Density-matrix bounds for the ketenyl radical (HCCO) as C2–C1–H bends, (9e, 7o)

The model geometry is linear, with these bond lengths in Å: C1–C2 1.27; C2–O 1.18; C1–H 1.07. From there the angle C2–C1–H is set to θ = 90°, 105°, 120°, 135°, 150°, 165° and 180°, the two arms turning rigidly. At each point H is the Coulomb Hamiltonian of 9 electrons in the 7 natural orbitals of a ²A″ CASSCF/def2-SVP solution, with 6 inner orbitals (6 a′) kept full. This finite model is defined by its integrals in double precision, and its lower bounds say nothing about the continuum.

Orbitals at 165° (Cs labels; main atomic weights):
1 (a′): on O; O 2p 48%, O 2s 35%
2 (a′): in-plane π(C1–C2, C2–O); O 2p 49%, C2 2p 39%
3 (a′): mixed; C1 2p 54%, O 2p 36%
4 (a″): π(C2–O); O 2p 56%, C2 2p 38%
5 (a″): mixed π; C1 2p 65%, O 2p 26%
6 (a′): in-plane π*(C1–C2, C2–O); C2 2p 52%, C1 2p 30%
7 (a″): π*(C1–C2, C2–O); C2 2p 51%, C1 2p 27%

E(θ) is H's lowest doublet eigenvalue, in millihartree (mEh) from −150.947 hartree. The correlation energy will mean its depth below Φ, the high-spin determinant of these orbitals with most weight in that state. How do the lower bounds hold up along this path, and what do they prove about its shape?

Energy bounds are rounded outwards (lower ones down, upper ones up). The gaps and percentages that follow come from the printed numbers.

⟨H⟩ is linear in the one- and two-electron density matrices (the moments), so its minimum under conditions that every state obeys is a lower bound, here certified in interval arithmetic. The minimizing moments are called the optimum. With annihilators a, occupations n = a†a and their total N, ⟨B†B⟩ ≥ 0 for any linear combination B of monomials aa (D), a†a† (Q) or a†a (G). For aaa (T1) or a†aa (T2), the three-electron terms cancel in ⟨B†B + BB†⟩ ≥ 0. With S_z = S = 1/2, the sum rules are ⟨X(N↑ − 5)⟩ = ⟨X(N↓ − 4)⟩ = ⟨XS₊⟩ = 0 for X = 1 or a†a.

Full CI gives the trial state Ψ (²A″), which is numerically exact, so the gaps below are the lower bounds' own slack.
θ | natural occupations | weight of Φ | correlation energy | E ≤
90° | 2.00 1.98 1.96 1.95 1.01 0.06 0.05 | 0.94 | 86.0 | −57.388
105° | 2.00 1.98 1.95 1.95 1.01 0.07 0.05 | 0.93 | 89.8 | −73.846
120° | 2.00 1.97 1.95 1.95 1.01 0.08 0.05 | 0.92 | 92.6 | −84.292
135° | 2.00 1.98 1.94 1.94 1.01 0.08 0.05 | 0.92 | 93.3 | −89.655
150° | 2.00 1.98 1.95 1.94 1.01 0.08 0.05 | 0.92 | 92.3 | −91.241
165° | 2.00 1.98 1.95 1.94 1.01 0.07 0.05 | 0.93 | 90.7 | −90.888
180° | 2.00 1.98 1.95 1.94 1.01 0.07 0.05 | 0.93 | 89.9 | −90.469

Lower bounds, with each gap as a share of the correlation energy:
θ | DQ | DQG | DQG+T1 | DQG+T1+T2
90° | −318 (303%) | −66.57 (11%) | −62.52 (6.0%) | −57.886 (0.58%)
105° | −353 (311%) | −85.12 (13%) | −79.76 (6.6%) | −74.359 (0.57%)
120° | −371 (310%) | −96.85 (14%) | −90.68 (6.9%) | −84.787 (0.53%)
135° | −377 (308%) | −102.40 (14%) | −96.11 (6.9%) | −90.126 (0.50%)
150° | −377 (310%) | −103.81 (14%) | −97.64 (6.9%) | −91.690 (0.49%)
165° | −375 (313%) | −103.76 (14%) | −97.58 (7.4%) | −91.343 (0.50%)
180° | −375 (316%) | −104.13 (15%) | −97.74 (8.1%) | −90.970 (0.56%)
mean seconds | 0.4 | 0.6 | 1.2 | 8.8

Next is the DQG optimum, uncertified. An eigenvalue is the least value of a condition's mean square over B with coefficients of norm 1 (– if above −10⁻⁵). At 120°, 135°, 150°, 165° and 180° another doublet is so close that the optimum may resemble a mixture of states.
θ | DQG gap | largest difference from Ψ's occupations | T1 eigenvalue | T2 eigenvalue | gap closed by T1
90° | 9.182 | 0.021 | −0.0083 | −0.014 | 44%
105° | 11.274 | 0.078 | −0.011 | −0.020 | 48%
120° | 12.558 | 0.15 | −0.014 | −0.022 | 49%
135° | 12.745 | 0.18 | −0.014 | −0.022 | 49%
150° | 12.569 | 0.21 | −0.014 | −0.021 | 49%
165° | 12.872 | 0.29 | −0.015 | −0.020 | 48%
180° | 13.661 | 0.38 | −0.015 | −0.018 | 47%

At 90°, Ψ has the leading weights |2222100⟩ 0.937, |2211210⟩ 0.011, |2221101⟩ 0.0081 (digits are occupations of that point's natural orbitals, in order). The DQG optimum violates T1, for example on orbitals 2 [in-plane π(C1–C2)], 3 [mixed] and 6 [in-plane π*(C1–C2, C2–O)]. For B = a₆↓a₃↓a₂↓ (braces are anticommutators), {B†, B} = n₂↓n₃↓n₆↓ + (1−n₂↓)(1−n₃↓)(1−n₆↓) = 1 − n₂↓ − n₃↓ − n₆↓ + n₂↓n₃↓ + n₂↓n₆↓ + n₃↓n₆↓ has the mean 0.001 in Ψ, but −0.005 in that optimum. Alone, this inequality, the better of two tried, gives E ≥ −66.27, closing 3.3% of the gap.

At 165°, Ψ has the leading weights |2222100⟩ 0.926, |2202120⟩ 0.012, |2221101⟩ 0.011. The DQG optimum violates T1, for example on orbitals 2 [in-plane π(C1–C2, C2–O)], 3 [mixed] and 6 [in-plane π*(C1–C2, C2–O)]. For B = a₆↓a₃↓a₂↓, {B†, B} = n₂↓n₃↓n₆↓ + (1−n₂↓)(1−n₃↓)(1−n₆↓) = 1 − n₂↓ − n₃↓ − n₆↓ + n₂↓n₃↓ + n₂↓n₆↓ + n₃↓n₆↓ has the rounded mean 0.000 in Ψ, but −0.015 in that optimum. Alone, this inequality gives E ≥ −102.61, closing 8.9% of the gap.

That optimum also violates T2, for example on orbitals 3 [mixed], 6 [in-plane π*(C1–C2, C2–O)] and 7 [π*(C1–C2, C2–O)]. For B = a†₇↑a₆↓a₃↓, {B†, B} = n₃↓n₆↓(1−n₇↑) + (1−n₃↓)(1−n₆↓)n₇↑ = n₇↑ + n₃↓n₆↓ − n₃↓n₇↑ − n₆↓n₇↑ has the mean 0.007 in Ψ, but −0.007 in that optimum. Alone, this inequality gives E ≥ −103.64, closing 0.9% of the gap.

At 180°, where the DQG gap is largest in mEh, Ψ has the leading weights |2222100⟩ 0.927, |2221101⟩ 0.011, |2202120⟩ 0.011. The DQG optimum violates T1, for example on orbitals 2 [π(C1–C2, C2–O)], 3 [mixed π] and 6 [π*(C1–C2, C2–O)]. For B = a₆↓a₃↓a₂↓, {B†, B} = n₂↓n₃↓n₆↓ + (1−n₂↓)(1−n₃↓)(1−n₆↓) = 1 − n₂↓ − n₃↓ − n₆↓ + n₂↓n₃↓ + n₂↓n₆↓ + n₃↓n₆↓ has the rounded mean 0.000 in Ψ, but −0.015 in that optimum. Alone, this inequality gives E ≥ −102.90, closing 9.0% of the gap.

That optimum also violates T2, for example on orbitals 3, 5 [mixed π] and 6 [π*(C1–C2, C2–O)]. For B = a†₅↓a₆↑a₃↑, {B†, B} = n₃↑(1−n₅↓)n₆↑ + (1−n₃↑)n₅↓(1−n₆↑) = n₅↓ − n₃↑n₅↓ + n₃↑n₆↑ − n₅↓n₆↑ has the mean 0.009 in Ψ, but −0.006 in that optimum. Alone, this inequality gives E ≥ −104.04, closing 0.7% of the gap.

One point's lower bound and another's upper bound enclose E(180°) − E(150°), which the trial energies put at 0.772.
conditions | at least | at most | width over that
DQG | −104.13 − (−91.241) = −12.889 | −90.469 − (−103.81) = 13.341 | 3398%
DQG+T1 | −97.74 − (−91.241) = −6.499 | −90.469 − (−97.64) = 7.171 | 1771%
DQG+T1+T2 | −90.970 − (−91.241) = 0.271 | −90.469 − (−91.690) = 1.221 | 123%
Even the last rung cannot show that 150° is lower than 165°.